Frustration among ten commuting Pauli strings on six qubits

Each site has a spin ½ with Pauli matrices X, Y, Z, and a string is a product of these. Using the relations among its commuting terms, find the lowest eigenvalue E₀ of
  (a) H = −X₁Z₂ − 2X₁Z₃ + 2Z₂Z₃ − Z₄Y₅ + X₁Z₄X₆ − 2X₁Y₅X₆ + 2Z₂Z₄X₆ + 2Y₄X₅Z₆ − 2Z₁Y₂Y₃Z₆ + 2X₁Y₄Z₅Y₆
  (b) H = X₁Z₂ + X₁Y₃ − 2Z₂Y₃ − 2X₁Z₅Z₆ − 2Z₂Z₄Z₆ + 2X₄X₅Y₆ − Y₁X₂Z₃Y₆ − Z₂Y₄X₅X₆ − 2Y₃X₄Y₅X₆ − 2Y₃Y₄X₅X₆
  (c) H = −Z₁Z₃ + 2Z₂Z₃ + Y₄X₅ + Z₁Y₄X₆ + 2Z₁X₅X₆ − 2Z₂Y₄X₆ − 2Z₃Y₄X₆ + Z₃X₅X₆ − 2Z₄Z₅Z₆ − 2Z₃Z₄Y₅Y₆
  (d) H = 3X₁X₂ − 5X₁Z₃ − 3X₂Z₃ + 4X₄Y₅ − 4X₂Y₅Z₆ − 4Z₃X₄Z₆ + 2Y₄X₅X₆ + 5Y₁Z₂Y₃X₆ − 4Z₁Z₂X₃X₆ + 5X₂Z₃X₄Y₅

(a) Give each string the sign that H favours: g₁ = X₁Z₂, g₂ = X₁Z₃, g₃ = −Z₂Z₃, g₄ = Z₄Y₅, g₅ = −X₁Z₄X₆, g₆ = X₁Y₅X₆, g₇ = −Z₂Z₄X₆, g₈ = −Y₄X₅Z₆, g₉ = Z₁Y₂Y₃Z₆, g₁₀ = −X₁Y₄Z₅Y₆. With the projectors uₖ = (1 − gₖ)/2,
  H = −17 + 2u₁ + 4u₂ + 4u₃ + 2u₄ + 2u₅ + 4u₆ + 4u₇ + 4u₈ + 4u₉ + 4u₁₀.

Where a product is −1, at least one factor is −1. Among the frustrated products are
  g₁g₂g₃ = (Z₂Z₃)(−Z₂Z₃) = −1, so u₁ + u₂ + u₃ ≥ 1
  g₆g₈g₁₀ = (X₁Y₄Z₅Y₆)(−X₁Y₄Z₅Y₆) = −1, so u₆ + u₈ + u₁₀ ≥ 1
  g₂g₃g₅g₇ = (−X₁Z₂)(−X₁Z₄X₆)(−Z₂Z₄X₆) = (Z₂Z₄X₆)(−Z₂Z₄X₆) = −1, so u₂ + u₃ + u₅ + u₇ ≥ 1
With weights 2, 4 and 2 they add up to 2u₁ + 4u₂ + 4u₃ + 2u₅ + 4u₆ + 2u₇ + 4u₈ + 4u₁₀ ≥ 8. No coefficient exceeds H's, so E₀ ≥ −17 + 8 = −9.

The strings g₁, g₂, g₄, g₅, g₈ and g₉ are independent, so some state has g₁ = g₂ = g₄ = g₅ = g₈ = g₉ = 1. In it
  g₃ = −g₁g₂ = −1
  g₆ = −g₄g₅ = −1
  g₇ = g₁g₅ = 1
  g₁₀ = g₄g₅g₈ = 1
It pays for g₃ and g₆, and has energy −17 + 4 + 4 = −9. The bounds meet, so E₀ = −9.

(b) Let g₁ = −X₁Z₂, g₂ = −X₁Y₃, g₃ = Z₂Y₃, g₄ = X₁Z₅Z₆, g₅ = Z₂Z₄Z₆, g₆ = −X₄X₅Y₆, g₇ = Y₁X₂Z₃Y₆, g₈ = Z₂Y₄X₅X₆, g₉ = Y₃X₄Y₅X₆, g₁₀ = Y₃Y₄X₅X₆. Then
  H = −16 + 2u₁ + 2u₂ + 4u₃ + 4u₄ + 4u₅ + 4u₆ + 2u₇ + 2u₈ + 4u₉ + 4u₁₀.

Among the frustrated products are
  g₅g₆g₈ = (−Z₂Y₄X₅X₆)(Z₂Y₄X₅X₆) = −1, so u₅ + u₆ + u₈ ≥ 1
  g₃g₅g₆g₁₀ = (Y₃Z₄Z₆)(−X₄X₅Y₆)(Y₃Y₄X₅X₆) = (−Y₃Y₄X₅X₆)(Y₃Y₄X₅X₆) = −1, so u₃ + u₅ + u₆ + u₁₀ ≥ 1
With weights 2 and 2 they add up to 2u₃ + 4u₅ + 4u₆ + 2u₈ + 2u₁₀ ≥ 4, so E₀ ≥ −16 + 4 = −12.

The strings g₁, g₂, g₄, g₅, g₆ and g₇ are independent, so some state has g₁ = g₂ = g₄ = g₆ = g₇ = 1, g₅ = −1. In it
  g₃ = g₁g₂ = 1
  g₈ = −g₅g₆ = 1
  g₉ = g₂g₄g₆ = 1
  g₁₀ = −g₁g₂g₅g₆ = 1
It pays for g₅, and has energy −16 + 4 = −12. The bounds meet, so E₀ = −12.

(c) Let g₁ = Z₁Z₃, g₂ = −Z₂Z₃, g₃ = −Y₄X₅, g₄ = −Z₁Y₄X₆, g₅ = −Z₁X₅X₆, g₆ = Z₂Y₄X₆, g₇ = Z₃Y₄X₆, g₈ = −Z₃X₅X₆, g₉ = Z₄Z₅Z₆, g₁₀ = Z₃Z₄Y₅Y₆. Then
  H = −16 + 2u₁ + 4u₂ + 2u₃ + 2u₄ + 4u₅ + 4u₆ + 4u₇ + 2u₈ + 4u₉ + 4u₁₀.

Among the frustrated products are
  g₂g₆g₇ = (−Z₃Y₄X₆)(Z₃Y₄X₆) = −1, so u₂ + u₆ + u₇ ≥ 1
  g₃g₄g₅ = (Z₁X₅X₆)(−Z₁X₅X₆) = −1, so u₃ + u₄ + u₅ ≥ 1
With weights 4 and 2 they add up to 4u₂ + 2u₃ + 2u₄ + 2u₅ + 4u₆ + 4u₇ ≥ 6, so E₀ ≥ −16 + 6 = −10.

The strings g₁, g₂, g₃, g₄ and g₉ are independent, so some state has g₁ = g₂ = g₃ = g₉ = 1, g₄ = −1. In it
  g₅ = −g₃g₄ = 1
  g₆ = g₁g₂g₄ = −1
  g₇ = −g₁g₄ = 1
  g₈ = −g₁g₃g₄ = 1
  g₁₀ = −g₁g₃g₄g₉ = 1
It pays for g₄ and g₆, and has energy −16 + 2 + 4 = −10. The bounds meet, so E₀ = −10.

(d) Let g₁ = −X₁X₂, g₂ = X₁Z₃, g₃ = X₂Z₃, g₄ = −X₄Y₅, g₅ = X₂Y₅Z₆, g₆ = Z₃X₄Z₆, g₇ = −Y₄X₅X₆, g₈ = −Y₁Z₂Y₃X₆, g₉ = Z₁Z₂X₃X₆, g₁₀ = −X₂Z₃X₄Y₅. Then
  H = −39 + 6u₁ + 10u₂ + 6u₃ + 8u₄ + 8u₅ + 8u₆ + 4u₇ + 10u₈ + 8u₉ + 10u₁₀.

Among the frustrated products are
  g₁g₂g₃ = (−X₂Z₃)(X₂Z₃) = −1, so u₁ + u₂ + u₃ ≥ 1
  g₂g₈g₉ = (−Z₁Z₂X₃X₆)(Z₁Z₂X₃X₆) = −1, so u₂ + u₈ + u₉ ≥ 1
  g₅g₆g₁₀ = (X₂Z₃X₄Y₅)(−X₂Z₃X₄Y₅) = −1, so u₅ + u₆ + u₁₀ ≥ 1
With weights 6, 4 and 8 they add up to 6u₁ + 10u₂ + 6u₃ + 8u₅ + 8u₆ + 4u₈ + 4u₉ + 8u₁₀ ≥ 18, so E₀ ≥ −39 + 18 = −21.

The strings g₁, g₂, g₄, g₅, g₇ and g₈ are independent, so some state has g₁ = g₄ = g₅ = g₇ = g₈ = 1, g₂ = −1. In it
  g₃ = −g₁g₂ = 1
  g₆ = g₁g₂g₄g₅ = −1
  g₉ = −g₂g₈ = 1
  g₁₀ = −g₁g₂g₄ = 1
It pays for g₂ and g₆, and has energy −39 + 10 + 8 = −21. The bounds meet, so E₀ = −21.